Pairing of 4 active neutrons in orbits of a spherical Nilsson potential: quasi-spin bounds

Above a frozen core, the model keeps four levels (1s1/2, 0d3/2, 0f7/2, 1p3/2) at ε = 0, 0.5, 5.3, 7.9 MeV, with room for Ω = 1, 2, 4, 2 time-reversed pairs. All 4 neutrons are paired (seniority 0). With p_j pairs in level j, and S₊ = Σ S_j₊ creating a pair in any state,
H = p₂ + 10.6 p₃ + 15.8 p₄ − G S₊S₋, G = 0.4 MeV.
Bound the lowest energy E in this sector.

Bounds are rounded outwards (lower ones down, upper ones up), and the terms that go into them to the safe side. Gaps come from the printed numbers, unless stated otherwise.

The levels are quasi-spins 1/2, 1, 2, 1, with S_j₊S_j₋ = p_j(Ω_j − p_j + 1). The Fermi sea p = (1, 1, 0, 0) gives E ≤ 1 − 0.4·(1·1 + 1·2) = −0.2. The total quasi-spin is ≤ 9/2, so its Casimir gives S₊S₋ ≤ 2·8 = 16 and E ≥ 1 − 0.4·16 = −5.4. The state φ that attains 16 fills each level to 2/9, and has energy (2/9)·76 − 6.4 ≤ 10.489.

Schur complement. The state φ draws 2 of 9 places without replacement, so its energy variance is (2·7/8)·[950.72/9 − (76/9)²] ≤ 60.0721. Orthogonal to φ the quasi-spin is ≤ 7/2, so S₊S₋ ≤ 1·7 and H ≥ 1 − 0.4·7 = −1.8. With φ's energy rounded down, the lower root of (10.4888 − E)(−1.8 − E) = 60.0721 gives E ≥ −5.547.

Cauchy–Schwarz. With weights w = 0.3409, 0.4691, 0.1415, 0.0485 of sum 1, S₊S₋ ≤ Σ S_j₊S_j₋/w_j, so H ≥ Σ f_j(p_j) with convex f_j:
f₁ = −(0.4/0.3409) p(2 − p), increments −1.173
f₂ = p − (0.4/0.4691) p(3 − p), increments −0.705, 1.000
f₃ = 10.6 p − (0.4/0.1415) p(5 − p), increments −0.707, 4.946, 10.600, 16.254
f₄ = 15.8 p − (0.4/0.0485) p(3 − p), increments −0.695, 15.800
The 2 smallest increments end at −0.707 (next: −0.705) and give p = (1, 0, 1, 0), so E ≥ −1.1734 + 0 − 0.7075 + 0 ≥ −1.881.

Two-level pieces. Write H as a sum of three pieces, each with one step of the spectrum and a share of G, so that E is at least the sum of their minima. With q pairs above level k, a piece is tridiagonal in q, for two quasi-spins that Perron–Frobenius makes maximal.
k | piece | quasi-spins | q | lowest ≥
1 | 1 q − 0.0004 S₊S₋ | 1/2, 4 | 1 to 2 | 0.9963
2 | 9.6 q − 0.3992 S₊S₋ | 3/2, 3 | 0 to 2 | −2.0861
3 | 5.2 q − 0.0004 S₊S₋ | 7/2, 1 | 0 to 2 | −0.0049
Piece 1 has diagonal (0.9964, 1.9944) and off-diagonal −0.0004·(√14). Shifted by −0.9963, its pivots are 0.000100, 0.98 > 0.
Piece 2 has diagonal (−1.5968, 6.0072, 15.208) and off-diagonal −0.3992·(√24, √30). Shifted by 2.0861, its pivots are 0.489, 0.277, 0.017 > 0.
Piece 3 has diagonal (−0.0048, 5.1964, 10.3992) and off-diagonal −0.0004·(√24, √14). Shifted by 0.0049, its pivots are 0.000100, 5.16, 10 > 0.
Summing all three, E ≥ −1.095.

Barta. No off-diagonal element of H is positive, so E is at least the least local energy Hψ/ψ of any ψ > 0. With the amplitude Π x_j^p_j on each placement of the 2 pairs, Hψ/ψ = Σ 2ε_j p_j − G[2 + (Σ p_j/x_j)(Σ (Ω_j − p_j) x_j)]. For x = 1, 0.55, 0.09, 0.062, the five lowest of the 9 fillings p and the highest are
(0, 0, 2, 0): 21.2 − 0.4·(2 + 22.2223·2.404) ≥ −0.969
(1, 1, 0, 0): 1 − 0.4·(2 + 2.8182·1.034) ≥ −0.966
(0, 2, 0, 0): 2 − 0.4·(2 + 3.6364·1.484) ≥ −0.959
(0, 0, 0, 2): 31.6 − 0.4·(2 + 32.2581·2.46) ≥ −0.942
(0, 0, 1, 1): 26.4 − 0.4·(2 + 27.2402·2.432) ≥ −0.900
(1, 0, 0, 1): 15.8 − 0.4·(2 + 17.1291·1.522) ≥ 4.571
So E ≥ −0.969.

The projected BCS state (S₁₊ + 0.6 S₂₊ + 0.065 S₃₊ + 0.044 S₄₊)²|0⟩/2! has a squared norm of about 0.886, the t² coefficient of (1 + t) (1 + 0.36 t)² (1 + 0.004225 t)⁴ (1 + 0.001936 t)². It has ⟨p⟩ ≈ 0.837, 1.12, 0.0331, 0.00760 and, from unrounded values, Σ 2ε_j⟨p_j⟩ ≤ 1.59415 and ⟨S₊S₋⟩ ≥ 5.93668, so E ≤ 1.59415 − 0.4·5.93668 ≤ −0.7805. Barta's least and greatest local energies Hψ/ψ for a converged ψ > 0 (9 components, 10 ms) give −0.7881 ≤ E ≤ −0.7880, with ⟨p⟩ ≈ 0.849, 1.11, 0.0342, 0.00770. That upper bound is a gain of 0.588 MeV on the sea, of which this projected state misses 1.3%.

The column G = 0.4 gives the gap from each lower bound above to −0.7880, as a share of that gain. The other two use their own gains, and retuned, unrounded bounds.
method | G = 0.1 | G = 0.4 | G = 1.6 | time
Casimir | 3453% | 784% | 125% | <1 ms
Schur | 9976% | 809% | 45% | <1 ms
Cauchy–Schwarz | 763% | 186% | 41% | 60 ms
two-level pieces | 245% | 52% | 12% | 0.1 s
Barta | 78% | 31% | 5.8% | 40 ms